Sturmian bounds for LiH₅⁷⁺ as a piece of the square lattice

Nuclei 1–6, of charges 1, 3, 1, 1, 1, 1, are fixed in the xy plane at (0,0), (1,0), (1,1), (1,2), (2,1) and (3,1), in units of 0.5. An electron in ℝ³, at distances r₁, …, r₆ from them, has H = −½Δ − 1/r₁ − 3/r₂ − 1/r₃ − 1/r₄ − 1/r₅ − 1/r₆ in atomic units. We enclose its ground energy E.

Bounds are rounded outwards (lower ones down, upper ones up), and the ratios Mv/v up for E's lower bound and down for its upper one. Gaps and percentages of −E come from the printed bounds.

The point group is Cs, and no two sites are equivalent. The table gives the distances Rᵢⱼ, the potential of the other charges Zⱼ, and ⟨H⟩ (rounded up) in each nucleus's own 1s orbital. Distances, overlaps and matrices are shown rounded, but used unrounded.
site | to 1 | to 2 | to 3 | to 4 | to 5 | to 6 | Σ Zⱼ/Rᵢⱼ | 1s energy
1 | 0 | 0.5 | 0.707 | 1.12 | 1.12 | 1.58 | 9.84 | −5.96
2 | 0.5 | 0 | 0.5 | 1 | 0.707 | 1.12 | 7.31 | −11.2
3 | 0.707 | 0.5 | 0 | 0.5 | 0.5 | 1 | 12.4 | −6.53
4 | 1.12 | 1 | 0.5 | 0 | 0.707 | 1.12 | 8.20 | −5.79
5 | 1.12 | 0.707 | 0.5 | 0.707 | 0 | 0.5 | 10.6 | −6.29
6 | 1.58 | 1.12 | 1 | 1.12 | 0.5 | 0 | 7.21 | −5.45
Site 2 gives E ≤ −11.2, and merging all 8 units of charge gives E ≥ −32.

In the inner product of −½Δ + k²/2, k/rᵢ = Σₙ Pᵢₙ/n, where Pᵢₙ projects on the n² Sturmians of shell n about site i (hydrogen orbitals, all with exponent k). So H ≥ −k²/2 exactly when K = Σ ZᵢPᵢₙ/n is at most k (Birman–Schwinger). Past shell N, replacing 1/n by 1/(N+1) raises K and gives a lower bound on E, while replacing it by 0 gives an upper bound. As Σₙ Pᵢₙ = 1, either leaves a finite matrix.

For N = 1, K ≤ 4 + ½Σ ZᵢPᵢ₁, and that sum's nonzero eigenvalues are those of Mᵢⱼ = S(Rᵢⱼ)Zⱼ, with the overlap S(R) = (1+kR)e^(−kR). For a positive v, the top one lies between the least and greatest (Mv)ᵢ/vᵢ (Collatz–Wielandt). At k = 5.7, S(0.5) = 0.223, S(0.707) = 0.089, S(1) = 0.022, S(1.12) = 0.013 and S(1.58) = 0.0012. Here are M and a v:
M | 1 | 2 | 3 | 4 | 5 | 6 | v | Mv/v
1 | 1 | 0.668 | 0.089 | 0.013 | 0.013 | 0.001 | 1 | 2.452
2 | 0.223 | 3 | 0.223 | 0.022 | 0.089 | 0.013 | 2 | 3.285
3 | 0.089 | 0.668 | 1 | 0.223 | 0.223 | 0.022 | 1 | 2.894
4 | 0.013 | 0.067 | 0.223 | 1 | 0.089 | 0.013 | 1 | 1.472
5 | 0.013 | 0.268 | 0.223 | 0.089 | 1 | 0.223 | 1 | 2.084
6 | 0.001 | 0.038 | 0.022 | 0.013 | 0.223 | 1 | 1 | 1.335
So K ≤ 4 + 3.285/2 ≤ 5.7, and E ≥ −16.245.
For the upper bound, K ≥ Σ ZᵢPᵢ₁. At k = 3.7, S(0.5) = 0.448, S(0.707) = 0.264, S(1) = 0.116, S(1.12) = 0.082 and S(1.58) = 0.020. Here are M and a v:
M | 1 | 2 | 3 | 4 | 5 | 6 | v | Mv/v
1 | 1 | 1.344 | 0.264 | 0.082 | 0.082 | 0.020 | 5 | 3.839
2 | 0.448 | 3 | 0.448 | 0.116 | 0.264 | 0.082 | 9 | 3.700
3 | 0.264 | 1.344 | 1 | 0.448 | 0.448 | 0.116 | 6 | 3.704
4 | 0.082 | 0.349 | 0.448 | 1 | 0.264 | 0.082 | 2 | 4.687
5 | 0.082 | 0.793 | 0.448 | 0.264 | 1 | 0.448 | 4 | 3.802
6 | 0.020 | 0.246 | 0.116 | 0.082 | 0.448 | 1 | 1 | 5.968
So K reaches 3.700 ≥ 3.7, and E ≤ −6.845.

More shells, with k tuned, give these bounds in interval arithmetic. Only functions invariant under Cs are needed, as the ground state is positive.
N | functions | tail 8/(N+1) | lower | upper | gap/(−E) | time
1 | 6 | 4 | −15.7 | −6.9 | 75% | 20 ms
2 | 24 | 8/3 | −12.8 | −9.6 | 27% | 20 ms
3 | 60 | 2 | −12.2 | −10.9 | 11% | 30 ms
4 | 120 | 8/5 | −11.94 | −11.46 | 4.1% | 50 ms
6 | 336 | 8/7 | −11.85 | −11.69 | 1.4% | 0.1 s
8 | 720 | 8/9 | −11.817 | −11.751 | 0.56% | 0.4 s
11 | 1716 | 2/3 | −11.804 | −11.774 | 0.25% | 2.8 s
From N = 6 to 11 the gap falls like N^−2.8. The upper bound passes site 2's −11.2 by N = 4. An uncertified Ritz calculation in 303 Gaussians gives −11.792.

A cut only misprices the weight beyond it. Here, uncertified, are the N = 11 trial state's weights ⟨Pᵢₙ⟩ in percent, the Gaussians' ⟨1/rᵢ⟩ = −∂E/∂Zᵢ, and the same derivative of the N = 2 lower bound.
site | n=1 | 2 | 3 | 4 | 5 | 6 | n>6 | ⟨1/rᵢ⟩ | at N=2
1 | 17.5 | 44.2 | 28.0 | 5.4 | 1.8 | 0.9 | 2.2 | 1.80 | 2.08
2 | 76.8 | 19.8 | 2.8 | 0.4 | 0.1 | <0.1 | 0.1 | 3.11 | 3.90
3 | 35.5 | 44.4 | 13.1 | 2.8 | 1.3 | 0.9 | 2.0 | 2.23 | 2.30
4 | 4.1 | 19.6 | 35.1 | 22.2 | 6.9 | 4.1 | 8.0 | 1.20 | 1.50
5 | 14.3 | 36.0 | 31.4 | 8.8 | 3.8 | 1.7 | 4.0 | 1.63 | 1.77
6 | 1.3 | 9.3 | 26.7 | 30.9 | 14.0 | 6.2 | 11.6 | 0.973 | 1.42
So ⟨−½Δ⟩ ≈ −11.79 + 1.80 + 3×3.11 + 2.23 + 1.20 + 1.63 + 0.973 ≈ 5.4. Cutting only some sites from 8 shells to 2 drops the lower bound from −11.82 to −12.13 for {6} (2.6% of −E), −12.03 for {4} (1.8%), −11.92 for {5} (0.85%), −11.88 for {1} (0.51%), −11.87 for {3} (0.42%) and −11.83 for {2} (0.085%).

Taking one nucleus away, with the others fixed, releases its repulsion less the rise in E:
removed | N | new E | repulsion lost | net energy released
1 | 10 | [−10.120, −10.087] | [9.835, 9.836] | [8.118, 8.182]
2 | 10 | [−5.4728, −5.4690] | [21.925, 21.926] | [15.590, 15.625]
3 | 10 | [−9.720, −9.679] | [12.414, 12.415] | [10.289, 10.361]
4 | 10 | [−10.650, −10.619] | [8.203, 8.204] | [7.018, 7.080]
5 | 10 | [−10.263, −10.226] | [10.551, 10.552] | [8.973, 9.041]
6 | 10 | [−10.850, −10.823] | [7.210, 7.211] | [6.229, 6.287]
Losing nucleus 2 provably releases most among these.